Bound states of a waveguide link with two leads

↑ · · A · ↑ ·
B C D E F G ·
· · H · · I ·
· J K · · L M
N O · · · P ·

A to P are unit squares. Each arrow continues its row or column to infinity. With hard walls, bound the eigenvalues λₙ of −∇² below the continuum.

Bounds are rounded outwards (lower ones down, upper ones up). Gaps and binding energies come from the printed numbers.

The leads are 1 wide, so the continuum's edge is π² = 9.869604. Hersch's method gives each shared border its own number p, and adds p∫ψ² over that border to the energy on one side and −p∫ψ² on the other, which changes nothing in total. Each piece then separates into intervals with these Robin coefficients at their ends (∞ at walls), and λ₁ is at least the lowest piece's level. The table gives each interval's two coefficients and its ground state, with rounded constants and coordinates measured within the piece, and adds up the exact levels, each rounded down.

piece | x ends: ground state | y ends: ground state | level ≥
A | (∞, ∞): sin(πx) | (−2, ∞): sinh(1.92(1−y)) | 9.86 − 3.67 = 6.19
B | (∞, −0.6): sin(1.05x) | (∞, 1.91): sin(2.27y) | 1.10 + 5.15 = 6.25
C | (0.6, −1.8): cosh(1.85x + 0.34) | (∞, ∞): sin(πy) | −3.41 + 9.86 = 6.45
D | (1.8, 0.1): sin(1.11x + 0.55) | (1.7, ∞): sin(2.22(1−y)) | 1.22 + 4.94 = 6.16
E | (−0.1, 1.7): sin(0.955(1−x) + 0.51) | (∞, 2): sin(2.29y) | 0.91 + 5.23 = 6.14
F | (−1.7, −0.5): cosh(1.85(1−x) − 0.28) | (∞, ∞): sin(πy) | −3.44 + 9.86 = 6.42
G | (0.5, ∞): sin(1.84(1−x)) | (1.8, 1.91): cos(1.67y − 0.82) | 3.37 + 2.79 = 6.16
H | (∞, ∞): sin(πx) | (−0.9, −1.7): cosh(1.92y − 0.51) | 9.86 − 3.68 = 6.18
I | (∞, ∞): sin(πx) | (0.1, −1.8): cosh(1.88y + 0.053) | 9.86 − 3.53 = 6.33
J | (∞, 0.1): sin(1.63x) | (0.6, ∞): sin(1.88(1−y)) | 2.66 + 3.53 = 6.19
K | (−0.1, ∞): sin(1.50(1−x)) | (∞, 0.9): sin(1.99y) | 2.26 + 3.97 = 6.23
L | (∞, 2): sin(2.29x) | (2, −0.1): sin(1.01y + 0.47) | 5.23 + 1.01 = 6.24
M | (−2, ∞): sinh(1.92(1−x)) | (∞, ∞): sin(πy) | −3.67 + 9.86 = 6.19
N | (∞, −2): sinh(1.92x) | (∞, ∞): sin(πy) | −3.67 + 9.86 = 6.19
O | (2, ∞): sin(2.29(1−x)) | (∞, −0.6): sin(1.05y) | 5.23 + 1.10 = 6.33
P | (∞, ∞): sin(πx) | (∞, −2): sinh(1.92y) | 9.86 − 3.67 = 6.19

The leads at B and G, with p = −1.91, have π² − 1.91² ≥ 6.22. So λ₁ ≥ 6.14.

Cutting off a lead 1.5 widths down with a Robin wall of coefficient κ leaves a tail that costs at least its threshold minus κ². So λₙ is at least the smaller of that and the cut region's n-th level, which finite elements bound by Lehmann–Goerisch. The same functions, with tails that decay at the rate κ, give upper bounds. Binding is the edge minus the upper bound.

n | κ | lower | upper | binding/edge | gap/binding
1 | 1.629 | 7.21464 | 7.21482 | 26.9% | 0.0068%
2 | 1.431 | 7.82012 | 7.82038 | 20.8% | 0.013%
3 | 1.291 | 8.20154 | 8.20203 | 16.9% | 0.029%
4 | 1.243 | 8.32200 | 8.32257 | 15.7% | 0.037%
5 | 0.8847 | 9.08635 | 9.08658 | 7.93% | 0.029%
6 | 0.4998 | 9.61925 | 9.61969 | 2.53% | 0.18%

Neumann cuts at the arrows' tails leave level 7 at or above 10.54, so exactly six levels lie below the edge. The maps give the trial probabilities in percent (uncertified), with the sign of ψ, or ± where both signs matter.

n = 1, with under 1% in the leads (rounding makes the sum 99%):
 ·  ·  ·  6  ·  ·  ·
<1  4 36 34  6  3  ·
 ·  ·  8  ·  ·  1  ·
 · <1  1  ·  · <1 <1
<1 <1  ·  ·  · <1  ·

n = 2, with 6% in the leads:
  ·   ·   ·  <1   ·   ·   ·
 <1  −1  −4  ±1  +8 +35   ·
  ·   ·  −1   ·   · +14   ·
  ·  −1  −1   ·   · +22  +4
 <1  <1   ·   ·   ·  +2   ·

n = 3, with under 1% in the leads:
  ·   ·   ·  −1   ·   ·   ·
 <1  <1  <1  −3  −1  −1   ·
  ·   ·  +5   ·   ·  +1   ·
  · +31 +21   ·   · +10  +2
 +3 +20   ·   ·   ·  +1   ·

n = 4, with 5% in the leads:
  ·   ·   ·  <1   ·   ·   ·
 <1  +1  +3  <1  −6 −20   ·
  ·   ·  <1   ·   ·  ±3   ·
  ·  −6  −3   ·   · +34  +8
 −1  −5   ·   ·   ·  +5   ·

n = 5, with 17% in the leads:
  ·   ·   ·  −4   ·   ·   ·
+29 +19  +6 −15  −3  +3   ·
  ·   ·  +2   ·   ·  <1   ·
  ·  −1  <1   ·   ·  <1  <1
 <1  −1   ·   ·   ·  <1   ·

n = 6, with 22% in the leads:
  ·   ·   ·  +5   ·   ·   ·
+16  ±3 −13 +14  +4  −1   ·
  ·   · −11   ·   ·  <1   ·
  ·  +2  −2   ·   ·  <1  <1
 +2  +5   ·   ·   ·  <1   ·